A particle in a polyiamond of 34 triangles

▲A ▼B ▲C ▼D ▲E ▼F ▲G ·· ··
▼H ▲I ▼J ▲K ▼L ▲M ▼N ▲O ▼P
▲Q ▼R ▲S ▼T ▲U ▼V ▲W ▼X ▲Y
▼Z ▲a ▼b ▲c ▼d ▲e ▼f ▲g ··
·· ·· ·· ·· ·· ▼h ·· ·· ··

These equilateral triangles of side 1 are joined along their common edges. Bound the lowest eigenvalue λ₁ of the continuum −∇² with hard walls. Which corners limit the accuracy?

Bounds are rounded outwards (lower ones down, upper ones up), and the tabulated levels μ are rounded down. Gaps come from the printed bounds.

The area is 17√3/2, so Faber–Krahn gives λ₁ ≥ 1.234. Along the three lattice directions, chord lengths ℓ are at most (5, 5, 4) in J, K, T and U; (5, 4, 4) in C, I, L, M, R, S, V, W, d and e; (4, 4, 4) in D, E, b, c and f. Each chord costs at least π²/ℓ², |∇ψ|² is 2/3 of the three squared derivatives' sum, and no triangle, listed or not, has a smaller Σ1/ℓ² than the first, so λ₁ ≥ (2π²/3)(1/25 + 1/25 + 1/16) ≥ 0.9376.

Crouzeix–Raviart functions are linear on each triangle and match only at edge midpoints. Their lowest level μ obeys μu = 16u − 4s, where s sums u over the other edges of an edge's two triangles. By Collatz–Wielandt, the largest s/u for any positive u on the 42 inner edges bounds μ from below:

edge | u | s | s/u ≤
AB | 10 | 11 + 23 = 34 | 3.400
AH | 11 | 10 + 30 = 40 | 3.637
BC | 23 | 10 + 28 + 47 = 85 | 3.696
CD | 28 | 23 + 47 + 32 = 102 | 3.643
CJ | 47 | 23 + 28 + 52 + 70 = 173 | 3.681
DE | 32 | 28 + 29 + 58 = 115 | 3.594
EF | 29 | 32 + 58 + 17 = 107 | 3.690
EL | 58 | 32 + 29 + 77 + 74 = 212 | 3.656
FG | 17 | 29 + 33 = 62 | 3.648
GN | 33 | 17 + 61 + 41 = 119 | 3.607
HI | 30 | 11 + 52 + 45 = 108 | 3.600
IJ | 52 | 47 + 30 + 45 + 70 = 192 | 3.693
IR | 45 | 30 + 52 + 30 + 54 = 166 | 3.689
JK | 70 | 47 + 52 + 77 + 82 = 258 | 3.686
KL | 77 | 58 + 70 + 82 + 74 = 284 | 3.689
KT | 82 | 70 + 77 + 73 + 82 = 302 | 3.683
LM | 74 | 58 + 77 + 61 + 77 = 273 | 3.690
MN | 61 | 33 + 74 + 77 + 41 = 225 | 3.689
MV | 77 | 74 + 61 + 80 + 69 = 284 | 3.689
NO | 41 | 33 + 61 + 21 + 36 = 151 | 3.683
OP | 21 | 41 + 36 = 77 | 3.667
OX | 36 | 41 + 21 + 48 + 23 = 133 | 3.695
QR | 30 | 45 + 11 + 54 = 110 | 3.667
QZ | 11 | 30 + 10 = 40 | 3.637
RS | 54 | 45 + 30 + 73 + 50 = 198 | 3.667
ST | 73 | 82 + 54 + 50 + 82 = 268 | 3.672
Sb | 50 | 54 + 73 + 25 + 31 = 183 | 3.660
TU | 82 | 82 + 73 + 80 + 67 = 302 | 3.683
UV | 80 | 77 + 82 + 67 + 69 = 295 | 3.688
Ud | 67 | 82 + 80 + 39 + 46 = 247 | 3.687
VW | 69 | 77 + 80 + 48 + 49 = 254 | 3.682
WX | 48 | 36 + 69 + 49 + 23 = 177 | 3.688
Wf | 49 | 69 + 48 + 39 + 24 = 180 | 3.674
XY | 23 | 36 + 48 = 84 | 3.653
Za | 10 | 11 + 25 = 36 | 3.600
ab | 25 | 50 + 10 + 31 = 91 | 3.640
bc | 31 | 50 + 25 + 39 = 114 | 3.678
cd | 39 | 67 + 31 + 46 = 144 | 3.693
de | 46 | 67 + 39 + 39 + 23 = 168 | 3.653
ef | 39 | 49 + 46 + 23 + 24 = 142 | 3.642
eh | 23 | 46 + 39 = 85 | 3.696
fg | 24 | 49 + 39 = 88 | 3.667

So μ ≥ 16 − 4×85/23 = 28/23, from BC and eh. Liu's bound 1/λ₁ ≤ 1/μ + (0.1893h)² allows for what such functions miss on triangles of side h. With h = 1 it gives λ₁ ≥ 1.166. From above, take a continuous piecewise linear ψ with these values on the lattice with h = 1/2, where dots lie on the wall:

     ·   ·   ·   ·   ·   ·   ·
   ·   3   5   7   7   7   4   ·
 ·   3   7  11  13  13  11   6   ·   ·   ·
   ·   6  12  16  18  16  12   7   2   ·
     ·   9  15  19  19  16  11   5   ·
   ·   6  12  16  18  17  13   7   2   ·
 ·   3   7  11  13  14  12   7   ·   ·   ·
   ·   3   5   7   8   8   6   2   ·
     ·   ·   ·   ·   ·   2   ·   ·   ·
                       ·   ·
                         ·

With Σψ² = 5777 and Σψψ′ = 15760 over neighbouring pairs, λ₁ ≤ 32(17331 − 15760)/(17331 + 15760) ≤ 1.520. On finer meshes, the same two methods give:

h | edges | μ | lower | upper | gap/upper | time
1/2 | 186 | 1.3872 | 1.370 | 1.510 | 9.3% | 10 ms
1/4 | 780 | 1.4196 | 1.415 | 1.461 | 3.1% | 20 ms
1/8 | 3192 | 1.4309 | 1.429 | 1.446 | 1.2% | 50 ms
1/16 | 12912 | 1.4350 | 1.4347 | 1.4404 | 0.40% | 0.7 s (also bounding λ₂ to λ₅)

The finest mesh also proves λ₂ ≥ ρ = 3.26. For a normalized trial state u of energy Λ < ρ and a field σ with div σ = −Λu, let η² = ∫|σ − ∇u|². Lehmann–Goerisch gives 1/λ₁ ≤ 1/Λ + ρη²/(Λ²(ρ − Λ)).

degree | triangles | η² | lower | upper Λ | gap/upper | time
2 | 136 | 0.0095 | 1.427 | 1.4445 | 1.2% | 20 ms
4 | 136 | 0.00211 | 1.4350 | 1.43886 | 0.27% | 20 ms
2 | 256, graded | 0.00143 | 1.4362 | 1.43882 | 0.18% | 20 ms
4 | 376, graded | 1.04×10⁻⁵ | 1.437520 | 1.4375392 | 0.0013% | 50 ms

At a corner of angle θ, ψ grows as r to the power 180°/θ. With degree 4 and no grading, the small triangles that touch singular corners hold these shares of η²:

corner shared by | angle | exponent | share
WXYfg | 300° | 3/5 | 59.2%
HIQR | 240° | 3/4 | 13.1%
cdeh | 240° | 3/4 | 10.3%
GNOP | 240° | 3/4 | 8.1%
efgh | 240° | 3/4 | 4.7%
OPXY | 240° | 3/4 | 4.2%
the other five together | – | – | 0.2%

The rest of the mesh holds 0.2%.